Cutting planes from counting electrons and coupling spins: 6 electrons in 6 orbitals of CoClO with its Co–O bond stretched to 2.15 Å

CoClO, bent to 120°, with its Co–O bond stretched from 1.60 to 2.15 Å. It lies in the xy plane. We keep 6 electrons in 6 localized ROHF/def2-SVP orbitals of the quintet, and freeze the other 46. Filled in the mean field: 1 = p(O). Half filled: 2 = d(Co), 3 = d′(Co), 4 = d′′(Co), 5 = pz(O). Empty: 6 = s(Co).

H = Σ h_pq E_pq + ½ Σ (pq|rs)(E_pq E_rs − δ_qr E_ps), where E_pq = a_p†a_q + b_p†b_q, and a and b annihilate up and down electrons. Our bounds are for this finite model, defined by these rounded integrals, with h_pq = h_qp, (pq|rs) = (qp|rs) = (rs|pq) and all others zero. Repulsion integrals under 2 were replaced by their mean field. All energies are in millihartree.
h11 = −2562, h22 = −3296, h33 = −3279, h44 = −3290, h55 = −2508, h66 = −1728, h13 = 62, h14 = 130, h16 = 86, h25 = −3, h34 = −13, h36 = 134, h46 = 27
(11|11) = 656, (11|22) = 277, (11|33) = 281, (11|44) = 290, (11|55) = 641, (11|66) = 276, (22|22) = 983, (22|33) = 891, (22|44) = 894, (22|55) = 240, (22|66) = 344, (33|33) = 957, (33|44) = 888, (33|55) = 243, (33|66) = 342, (44|44) = 956, (44|55) = 250, (44|66) = 341, (55|55) = 777, (55|66) = 269, (66|66) = 267
(13|13) = 3, (14|14) = 15, (15|15) = 35, (16|16) = 39, (23|23) = 39, (24|24) = 38, (26|26) = 6, (34|34) = 35, (36|36) = 11, (46|46) = 7, (56|56) = 7
(11|13) = 2, (11|14) = 39, (11|16) = −101, (11|25) = −2, (11|34) = 4, (11|36) = −13, (11|46) = −17, (22|13) = −21, (22|14) = −70, (22|16) = 42, (22|25) = 7, (22|34) = 2, (22|36) = −53, (22|46) = 3, (33|13) = −25, (33|14) = −69, (33|16) = 41, (33|25) = 6, (33|34) = 4, (33|36) = −60, (33|46) = 3, (44|13) = −23, (44|14) = −76, (44|16) = 38, (44|25) = 7, (44|34) = 4, (44|36) = −55, (44|46) = 3, (55|13) = 4, (55|14) = 45, (55|16) = −106, (55|25) = −2, (55|34) = 3, (55|36) = −11, (55|46) = −18, (66|13) = −3, (66|14) = −7, (66|36) = −7
(12|24) = −4, (12|26) = 2, (13|14) = 3, (13|16) = −3, (13|34) = −3, (13|36) = 4, (14|16) = −17, (14|34) = −2, (14|36) = 4, (15|45) = 4, (15|56) = −8, (16|46) = 6, (23|26) = −3, (34|46) = −3, (45|56) = −2

How far can a lower bound on the energy E of the lowest quintet be raised by linear inequalities that can be derived by hand, with no new matrix conditions? The variational 2-RDM (two-electron reduced density matrix) lower bound, or bootstrap, is a semidefinite program. Its unknowns are the one- and two-body moments (expectation values), and it minimizes ⟨H⟩ under conditions that the true state meets. The moments that it finds, the minimizer, need not be those of any state. They can be taken real, and averaged over spin rotations and the changes of orbitals' signs that leave H unchanged. For an open shell, averaging over rotations makes the program smaller but the bound weaker. We start with the sum rules ⟨N⟩ = 6, ⟨E_pq N⟩ = 6⟨E_pq⟩ and ⟨S²⟩ = 6, and with ⟨O†O⟩ ≥ 0 for every O that removes two electrons (the P condition), adds two (Q) or moves one (G). At each step we try several further conditions, and keep the cheapest that gains at least nine tenths as much as the best.

For orbital 1, say, n1 = E11, m1 = 2 − n1, q1 = n1 − 1, S1 is its spin, and z1, s1 and d1 project on zero, single and double occupation. A configuration lists the number of electrons in each orbital. The upper bound comes from a trial state, here the lowest quintet eigenvector, at −10624.644. Its main configurations, with their weights rounded down, are 211110 99.4%, 111111 0.25%, 011112 0.22%, 011211 0.03%. Numbers are computed in floating point unless they are called proved. Proved bounds are rounded outwards. Unproved energies and gains can be off by 1 in their last digit, as we round them so that they add up. Working uses the printed numbers, an expectation value given without working uses the unrounded moments, and a 0 may be a small number rounded.

Step 1. P, Q and G give −10627.669, which leaves a gap of 3.025. We show a few of the moments, rounded, in units of 10⁻⁴. We mostly pick ones that differ a lot from the trial state's, or that a test below depends on.
moment | meaning | trial state | minimizer
m1 | holes in p(O) | 79 | 406
n6 | electrons in s(Co) | 78 | 261
q3 | excess electrons in d′(Co) | −2 | 64
m1n6 | holes in p(O) times electrons in s(Co) | 124 | 491
m1q3 | holes in p(O) times excess electrons in d′(Co) | −2 | −62
m1q5 | holes in p(O) times excess electrons in pz(O) | 0 | 232
E61² | a pair from p(O) to s(Co) | −942 | −1553
Against the trial state, the minimizer changes the terms of H that move no electrons by +5.85. Among the others, it saves most on moving a pair from p(O) to s(Co) (−2.38), then an electron from p(O) to s(Co) (−2.26), then an electron from p(O) to d′′(Co) (−1.78).

To find the numbered tests, we scan thousands of simple inequalities at the minimizer, and pick a few that it breaks, favouring short ones with a large estimated gain.

(1) An orbital that is empty or doubly occupied acts as a spin ½ (Anderson's pseudospin), which adding a pair flips. W = ¼[(n1 − 1)(n3 − 1) + (E13² + E31²)] is a product of the pseudospins of p(O) and d′(Co). It is ¼ or −¾ if neither is singly occupied, and otherwise 0. So W ≤ ¼(1 − s3).
⟨¼(1 − s3) − W⟩ = ⟨¼ − ¼ q3 − ¼ s3 + ¼ m1q3 − ½ E31²⟩ = 2500 − ¼(64) − ¼(9932) + ¼(−62) − ½(5) = −17, which is impossible. The trial state gives 0.8.

(2) X = m1 − n6, or 2 less the electrons in p(O) and s(Co), takes integer values, so X² ≥ X.
⟨X⟩ = ⟨m1 − n6⟩ = 406 − 261 = 145
⟨X²⟩ = ⟨m1 + n6 + 2 z1 + 2 d6 − 2 m1n6⟩ = 406 + 261 + 2(105) + 2(76) − 2(491) = 47
⟨½X(X − 1)⟩ = ½(47) − ½(145) = −49, which is impossible. The trial state gives 2.

(3) An odd number of electrons in p(O) and s(Co) leaves a net spin. With Y = m1 + 2 q3 − 2 q5 + n6 − 1 and T = S1 + S6, Y + 2Tz is odd, so its square is at least 1, and averaging over rotations gives 3Y² + 4T² ≥ 3.
⟨Y²⟩ = ⟨9 − m1 − 4 q3 + 4 q5 − n6 + 2 z1 − 4 s3 − 4 s5 + 2 d6 + 4 m1q3 − 4 m1q5 + 2 m1n6 − 8 q3q5 + 4 q3n6 − 4 q5n6⟩ = 90000 − 406 − 4(64) + 4(39) − 261 + 2(105) − 4(9932) − 4(9895) + 2(76) + 4(−62) − 4(232) + 2(491) − 8(−30) + 4(−65) − 4(188) = 9321
⟨T²⟩ = ⟨¾ s1 + ¾ s6 + 2 S1·S6⟩ = ¾(195) + ¾(108) + 2(−8) ≈ 211
⟨3Y² + 4T² − 3⟩ = 3(9321) + 4(211) − 30000 = −1193, which is impossible. The trial state gives 765. Mixing in 1193/1958 ≈ 61% of the trial state would repair it, so alone it can close at most that much of the gap.

A condition's cost is its number of Lagrange multipliers: one for an equation or inequality, and r(r + 1)/2 for each spin block with r rows, which makes 2034 for P, Q and G. Its gain is the rise in the bound when we add it and solve again.
condition | cost | gain
(1) alone | 1 | 0.021
(2) alone | 1 | 0.185
(3) alone | 1 | 0.034
(2) for every choice of orbitals | 15 | 0.185
(1) for every choice of orbitals | 30 | 0.094
We keep (2) alone, and the gap falls to 2.840.

Step 2.
moment | meaning | trial state | minimizer
m1 | holes in p(O) | 79 | 313
m1q5 | holes in p(O) times excess electrons in pz(O) | 0 | 195
q5n6 | excess electrons in pz(O) times electrons in s(Co) | 0 | 156
S1·S2 | spin correlation of p(O) and d(Co) | 3 | 52
E61² | a pair from p(O) to s(Co) | −942 | −1562

(4) While d(Co) holds one electron, the other orbitals have spin 3/2 or 5/2, to make 2 in all. Then S2·S = ½(S² + S2² − (S − S2)²) is 3/2 or −1. So S2·S ≤ (3/2) s2.
⟨S2·S⟩ = ⟨¾ s2 + S1·S2 + S2·S3 + S2·S4 + S2·S5 + S2·S6⟩ = ¾(9987) + 52 + 2484 + 2494 + 2493 + 49 ≈ 15062
⟨(3/2) s2 − S2·S⟩ = (3/2)(9987) − 15062 = −81.5, which is impossible. The trial state gives 4.2.

(5) X = m1 − 2 q5 takes integer values, so X² ≥ X.
⟨X⟩ = ⟨m1 − 2 q5⟩ = 313 − 2(−11) = 335
⟨X²⟩ = ⟨4 + m1 + 2 z1 − 4 s5 − 4 m1q5⟩ = 40000 + 313 + 2(115) − 4(9914) − 4(195) = 107
⟨½X(X − 1)⟩ = ½(107) − ½(335) = −114, which is impossible. The trial state gives 25.4. So alone it can close at most 114/139.4 ≈ 82% of the gap.

(6) W = ¼[(n5 − 1)(n6 − 1) − (E56² + E65²)] is a product of the pseudospins of pz(O) and s(Co). It is ¼ or −¾ if neither is singly occupied, and otherwise 0. So W ≤ ¼(1 − s5).
⟨¼(1 − s5) − W⟩ = ⟨¼ + ¼ q5 − ¼ s5 − ¼ q5n6 + ½ E65²⟩ = 2500 + ¼(−11) − ¼(9914) − ¼(156) + ½(−10) = −25.25, which is impossible. The trial state gives 0.

A triangle inequality says that the probabilities of an occupation pattern on three spin orbitals and of its opposite have a nonnegative sum.
condition | cost | gain
(4) alone | 1 | 0.080
(5) alone | 1 | 0.193
(6) alone | 1 | 0.051
(3) alone | 1 | 0.055
(4) for every choice of orbitals | 6 | 0.094
(5) for every choice of orbitals | 30 | 0.193
(6) for every choice of orbitals | 30 | 0.229
(1) for every choice of orbitals | 30 | 0.074
all triangle inequalities | 440 | 0.388
We keep all triangle inequalities, and the gap falls to 2.452.

Step 3.
moment | meaning | trial state | minimizer
m1 | holes in p(O) | 79 | 379
z1 | p(O) empty | 25 | 112
S1·S2 | spin correlation of p(O) and d(Co) | 3 | 74
S2·S6 | spin correlation of d(Co) and s(Co) | 8 | 57
E41 | an electron from p(O) to d′′(Co) | −34 | −289

(7) Let T = S2 + S3, the spin of d(Co) and d′(Co), and R = S − T. They must couple to spin 2, so T·S = ½(S² + T² − R²) is 0 if T² = 0, and otherwise has these ranges: T² = ¾, −1 to 3/2; T² = 2, −2 to 3. So 3 + 6 T² − 5 T·S ≥ 0.
⟨T²⟩ = ⟨¾ s2 + ¾ s3 + 2 S2·S3⟩ = ¾(9994) + ¾(9971) + 2(2492) ≈ 19958
⟨T·R⟩ = ⟨S1·S2 + S2·S4 + S2·S5 + S2·S6 + S1·S3 + S3·S4 + S3·S5 + S3·S6⟩ = 74 + 2495 + 2470 + 57 + 56 + 2484 + 2465 + 34 = 10135
With T·S = T² + T·R, ⟨3 + 6 T² − 5 T·S⟩ = ⟨3 + T² − 5 T·R⟩ = 30000 + 19958 − 5(10135) = −717, which is impossible. The trial state gives 68.

(8) The spin of d(Co) can couple to s(Co) only while that holds one electron, and S2·S6 is −¾ in a singlet and ¼ in a triplet. So S2·S6 ≤ ¼ s6.
⟨¼ s6 − S2·S6⟩ = ¼(108) − 57 = −30, which is impossible. The trial state gives 0.1.

(9) W = S1·S4 − 3 S1·S2 vanishes unless p(O) has an unpaired electron. If only orbital 4 has one too, W ≥ −¾, and if only 2 has, W ≥ −¾. If both have, W is −½ in the quartet and ½ ± ½√13 in the doublets. So, rounding down, W ≥ −(11/8) s1.
⟨(11/8) s1 + S1·S4 − 3 S1·S2⟩ = (11/8)(156) + (−117) − 3(74) = −124.5, which is impossible. The trial state gives 33. So alone it can close at most 124.5/157.5 ≈ 79% of the gap.

condition | cost | gain
(7) alone | 1 | 0.253
(8) alone | 1 | 0.066
(9) alone | 1 | 0.035
(7) for every choice of orbitals | 15 | 0.311
(8) for every choice of orbitals | 30 | 0.178
(6) for every choice of orbitals | 30 | 0.106
(5) for every choice of orbitals | 30 | 0.000
(9) for every choice of orbitals | 120 | 0.058
The last addition has cut the gain of (5) for every choice of orbitals from 0.193 to 0.000. We keep (7) for every choice of orbitals, and the gap falls to 2.141.

Step 4.
moment | meaning | trial state | minimizer
m1 | holes in p(O) | 79 | 343
s4 | d′′(Co) singly occupied | 9994 | 9942
m1q5 | holes in p(O) times excess electrons in pz(O) | 0 | 204
E61 | an electron from p(O) to s(Co) | 317 | 451
E41² | a pair from p(O) to d′′(Co) | −2 | −41
Against the trial state, the minimizer changes the terms of H that move no electrons by +4.76. Among the others, it saves most on moving an electron from p(O) to s(Co) (−1.73), then a pair from p(O) to s(Co) (−1.63), then two electrons from p(O) to d′′(Co) and s(Co) (−1.39).

(10) The spin of d′(Co) can couple to d′′(Co) only while that holds one electron. So S3·S4 ≤ ¼ s4.
⟨¼ s4 − S3·S4⟩ = ¼(9942) − 2491 = −5.5, which is impossible. The trial state gives 0.8.

(11) X = m1 + q2 + q3 − q5 takes integer values, so X² ≥ X.
⟨X⟩ = ⟨m1 + q2 + q3 − q5⟩ = 343 + 7 + 0 − 100 = 250
⟨X²⟩ = ⟨3 + m1 + 2 z1 − s2 − s3 − s5 + 2 m1q2 + 2 m1q3 − 2 m1q5 + 2 q2q3 − 2 q2q5 − 2 q3q5⟩ = 30000 + 343 + 2(93) − 9981 − 9981 − 9896 + 2(−13) + 2(−19) − 2(204) + 2(−6) − 2(−1) − 2(−8) = 205
⟨½X(X − 1)⟩ = ½(205) − ½(250) = −22.5, which is impossible. The trial state gives 26.1. So alone it can close at most 22.5/48.6 ≈ 46% of the gap.

(12) W = ¼[(n1 − 1)(n4 − 1) − (E14² + E41²)] is a product of the pseudospins of p(O) and d′′(Co). It is ¼ or −¾ if neither is singly occupied, and otherwise 0. So W ≤ ¼(1 − s4).
⟨¼(1 − s4) − W⟩ = ⟨¼ − ¼ q4 − ¼ s4 + ¼ m1q4 + ½ E41²⟩ = 2500 − ¼(12) − ¼(9942) + ¼(−13) + ½(−41) = −12.25, which is impossible. The trial state gives 1.5.

condition | cost | gain
(10) alone | 1 | 0.010
(11) alone | 1 | 0.031
(12) alone | 1 | 0.044
(10) for every choice of orbitals | 30 | 0.024
(12) for every choice of orbitals | 30 | 0.050
(8) for every choice of orbitals | 30 | 0.024
(6) for every choice of orbitals | 30 | 0.050
We keep (12) for every choice of orbitals, and the gap falls to 2.091.

Step 5.
moment | meaning | trial state | minimizer
m1 | holes in p(O) | 79 | 338
n6 | electrons in s(Co) | 78 | 217
q5 | excess electrons in pz(O) | 0 | 96
m1q5 | holes in p(O) times excess electrons in pz(O) | 0 | 198
E61 | an electron from p(O) to s(Co) | 317 | 444

(13) X = m1 − q5, or 3 less the electrons in p(O) and pz(O), takes integer values, so X² ≥ X.
⟨X⟩ = ⟨m1 − q5⟩ = 338 − 96 = 242
⟨X²⟩ = ⟨1 + m1 + 2 z1 − s5 − 2 m1q5⟩ = 10000 + 338 + 2(88) − 9898 − 2(198) = 220
⟨½X(X − 1)⟩ = ½(220) − ½(242) = −11, which is impossible. The trial state gives 25.4. So alone it can close at most 11/36.4 ≈ 30% of the gap.

condition | cost | gain
(13) alone | 1 | 0.021
(11) alone | 1 | 0.030
(13) for every choice of orbitals | 15 | 0.021
(6) for every choice of orbitals | 30 | 0.000
We keep (11) alone, and the gap falls to 2.061.

Erdahl's T1 condition is ⟨O†O + OO†⟩ ≥ 0 for any sum O of products of three annihilators. The three-body terms cancel. T2 is like T1, but for products of a creator followed by two annihilators. T2′ extends T2 by letting each of its two squares add its own single annihilators, on any of the same orbitals, to O.
These five additions cost 487, and close 32% of the gap. Leaving out each addition in turn would lose 0.297, 0.218, 0.283, 0.049 and 0.030. For comparison, P, Q and G would leave 0.981 with all of T1 at a cost of 2695, or 0.102 with all of T2′ at a cost of 30201. On top of all of T2′, our inequalities would still gain 0.014, so it doesn't imply them all.

For the member of the multiplet with Sz = S, which S₊ annihilates, instead of the average over rotations, P, Q and G alone would cost 5772 and leave an energy gap of 0.000.

For the conditions that we kept, the Lagrange multipliers write H as a constant plus terms with nonnegative expectation values (a sum-of-squares certificate, too long to print). Rounding them and the trial state, checking in exact arithmetic and rounding the result outwards proves −10626.706 ≤ E ≤ −10624.644.
Evaluating the certificate in the trial state shows where the remaining gap is, rounded so as to add up: 0.156 in P, 0.269 in Q, 1.439 in G, 0.021 in (2), 0.020 in all triangle inequalities, 0.083 in (7) for every choice of orbitals, 0.014 in (12) for every choice of orbitals and 0.059 in (11).